Is there a gap in a chain of 4 species with biased exchange?

Each site of an infinite chain has the states |0⟩, |1⟩, |2⟩, |3⟩, and H = Σhᵢ, where hᵢ acts on 2 consecutive sites as P₁ + P₂ + P₃ + P₄ + P₅ + P₆ + (1/2)P₇, with orthogonal projectors on
P₁: |01⟩ − 4|10⟩
P₂: 2|02⟩ − 3|20⟩
P₃: |03⟩ − 2|30⟩
P₄: |12⟩ − 3|21⟩
P₅: |13⟩ − 2|31⟩
P₆: 2|23⟩ − 3|32⟩
P₇: the span of |11⟩, |22⟩, |33⟩
Bound Δ, the infimum of the positive spectrum over all finite defects and domain walls between zero-energy states.

All bounds are rounded outwards (lower ones down, upper ones up). The percentage width comes from the printed bounds, as does the factor after “at least”, which is rounded down.

The moves conserve the counts N(1), N(2) and N(3). Up to period 3, the repeating pattern on which no term acts is 0.

Upper bounds. H maps a finite defect in such patterns only to other shapes and positions of it, and any positive level among these is at least Δ (z is the Bloch phase per step, tried at ±1). A search of hundreds of defects for low levels gave these examples:
- …000 1 000… only hops, in steps of 1. On it 17H = 17 − 4z − 4z⁻¹. At z = 1 this is 9/17.
- …000 3 000… only hops, in steps of 1. On it 5H = 5 − 2z − 2z⁻¹. At z = 1 this is 1/5.
- …000 2 000… only hops, in steps of 1. On it 13H = 13 − 6z − 6z⁻¹. At z = 1 this is 1/13.

On 3 sites, h₁+h₂ splits the strings on which it acts into connected classes. Those with the lowest nonzero levels are:
002 020 200: [[4,−6,0], [−6,13,−6], [0,−6,9]]/13, eigenvalues 0, 7/13, 19/13
011 101 110: [[19,−8,0], [−8,34,−8], [0,−8,49]]/34, characteristic polynomial (x − 1)(1156x² − 2312x + 803), eigenvalues (34 − √353)/34, 1, (34 + √353)/34
012 021 102 120 201 210: [[351,−663,−520,0,0,0], [−663,2669,0,0,−1020,0], [−520,0,2760,−1020,0,0], [0,0,−1020,1751,0,−663], [0,−1020,0,0,1660,−520], [0,0,0,−663,−520,4069]]/2210, characteristic polynomial x(x − 2)(34x² − 68x + 25)², eigenvalues 0, (34 − 3√34)/34 (×2), (34 + 3√34)/34 (×2), 2
022 202 220 (and 2 more with this spectrum): [[21,−12,0], [−12,26,−12], [0,−12,31]]/26, characteristic polynomial (x − 1)(676x² − 1352x + 363), eigenvalues (26 − √313)/26, 1, (26 + √313)/26
033 303 330 (and 2 more with this spectrum): [[7,−4,0], [−4,10,−4], [0,−4,13]]/10, characteristic polynomial (x − 1)(100x² − 200x + 59), eigenvalues (10 − √41)/10, 1, (10 + √41)/10
112 121 211 (and 1 more with this spectrum): [[6,−3,0], [−3,10,−3], [0,−3,14]]/10, characteristic polynomial (x − 1)(50x² − 100x + 33), eigenvalues (10 − √34)/10, 1, (10 + √34)/10

A short certificate, checked exactly, is M = {h₁,h₂} + ΣᵢΣ_P aᵢ(P) g(P) Pᵢ ≥ 0, where h = Σg(P) P:
projector | g | a₁, a₂ | g − Σa
P₁ | 1 | 0.8, 0.16 | 0.04
P₂ | 1 | 0.55, 0.41 | 0.04
P₃ | 1 | 0.6, 0.36 | 0.04
P₄, P₅ | 1 | 0.4, 0.56 | 0.04
P₆ | 1 | 0.48, 0.48 | 0.04
P₇ | 1/2 | 0.23, 0.23 | 0.04
The anticommutators have total weight 1 at distance 1, as in H², and farther terms commute and have products ≥ 0. So the translates of M add up to at most H² − 0.04H, and Δ ≥ 0.04.

Lower bounds. Let εₘ be the least nonzero level of m consecutive terms with open ends. Terms more than 1 apart commute, so their products are ≥ 0, and ‖h‖ ≤ 1. Squaring the block and adding its translates, as Knabe did, then gives Δ ≥ (mεₘ − 1)/(m − 1), which no length below makes positive. Gosset and Mozgunov's weights j(m + 1 − j) on the terms give (35/32)(ε₅ − 1/7) at m = 5. More flexibly, a semidefinite program makes Σᵢⱼhᵢhⱼ/(m − |i − j|) − γΣhᵢ/m + Y⊗1 − 1⊗Y ≥ 0 on the block, where Y acts on the excited states of m − 1 terms, within each class of strings that they connect. Over all translates Y cancels and only distant products are missing, so H² ≥ γH and Δ ≥ γ.
m | largest matrix | εₘ ≥ | in the class of | Gosset–Mozgunov | unknowns in Y | γ | seconds
2 | 6 | 0.3195 | 022 | none | 9 | 0.0700 | 0.07
3 | 24 | 0.2275 | 0223 | none | 126 | 0.0769230 | 0.1
4 | 60 | 0.1811 | 00223 | none | – | not run | 0.06
5 | 180 | 0.1541 | 000223 | 0.0122 | – | not run | 0.2

What mattered at m = 3. Each version of that inequality is limited by a worst block state (uncertified), whose products at distance 0, 1, … add up to about the best γ, in units of its energy. With Y = 0 it has 23, 50, 27% of its energy on successive terms, whereas Y forces equal shares.
version | % of its energy in the leading parts of h | products by distance | γ
Y = 0 | P₂: 69, P₄: 31, the rest: <1 | 1.000, −1.040, 0.0004 | none
no products beyond distance 1 | P₂: 100 | 1.0000, −0.9231 | 0.0769230
full | P₂: 100 | 1.0000, −0.9231, ≈0 | 0.0769230

So 0.0769230 ≤ Δ ≤ 1/13, a width of under 0.001% of the upper bound. The level ε₅ exceeds Δ by a factor of at least 2.0.